Is there a gap in a four-state chain with the moves 10 ↔ 23 and 13 ↔ 32?

Each site of an infinite chain has the states |0⟩, |1⟩, |2⟩, |3⟩, and H = Σhᵢ, where hᵢ acts on 2 consecutive sites as P₁ + P₂ + 2P₃, with orthogonal projectors on
P₁: |10⟩ − 2|23⟩
P₂: |13⟩ − |32⟩
P₃: |30⟩
Bound Δ, the infimum of the positive spectrum over all finite defects and domain walls between zero-energy states.

All bounds are rounded outwards (lower ones down, upper ones up).

The moves conserve the count N(1) + N(2). Up to period 3, the repeating patterns on which no term acts are 0, 1, 2, 3, 02, 12, 002, 012, 022, 112 and 122.

On 3 sites, h₁+h₂ splits the strings on which it acts into connected classes:
010 023 (and 7 more with this spectrum): [[1,−2], [−2,4]]/5, eigenvalues 0, 1
030 (and 5 more with this spectrum): 2
100 230: [[1,−2], [−2,14]]/5, characteristic polynomial 5x² − 15x + 2, eigenvalues (15 − √185)/10, (15 + √185)/10
102 213 232 (and 1 more with this spectrum): [[2,0,−4], [0,5,−5], [−4,−5,13]]/10, characteristic polynomial x(5x² − 10x + 3), eigenvalues 0, (5 − √10)/5, (5 + √10)/5
113 132 322: [[1,−1,0], [−1,2,−1], [0,−1,1]]/2, eigenvalues 0, 1/2, 3/2
130 320: [[5,−1], [−1,1]]/2, characteristic polynomial x² − 3x + 1, eigenvalues (3 − √5)/2, (3 + √5)/2

Lower bounds. Let εₘ be the least nonzero level of m consecutive terms with open ends. Terms more than 1 apart commute, so their products are ≥ 0, and ‖h‖ ≤ 2. Squaring the block and adding its translates, as Knabe did, then gives Δ ≥ (mεₘ − 2)/(m − 1), which no length below makes positive. A semidefinite program also looks for a γ for which H² − γH splits into positive m-term pieces and positive distant products, so Δ ≥ γ.
m | largest matrix | εₘ ≥ | in the class of | unknowns in the program | γ | seconds
2 | 3 | 0.1398 | 100 | 3 | fails (≈ −0.27) | 0.02
3 | 5 | 0.0594 | 1020 | 29 | none | 0.05
4 | 8 | 0.0358 | 10220 | 198 | none | 0.3
5 | 13 | 0.0246 | 102220 | – | not run | 0.2

Upper bounds. H maps a finite defect in such patterns only to other shapes and positions of it, and any positive level among these is at least Δ (z is the Bloch phase per step, tried at ±1). A search of thousands of defects for low levels gave these examples:
- …333 000… cannot move. On it H = 2.
- …111 000… and …111 23 000… form a closed class, which stays in place. On it 5H = [[1,−2], [−2,14]]. Here the lowest level is (15 − √185)/10 ≤ 0.1399.
- …111 3 222… only hops, in steps of 1. On it 2H = 2 − z − z⁻¹. Its rank is 0 at z = 1 but 1 at z = −1. So a band rises continuously from zero, as about 0.50 times the squared change in wave number.

Hence Δ = 0, and no block of any length could give a positive bound.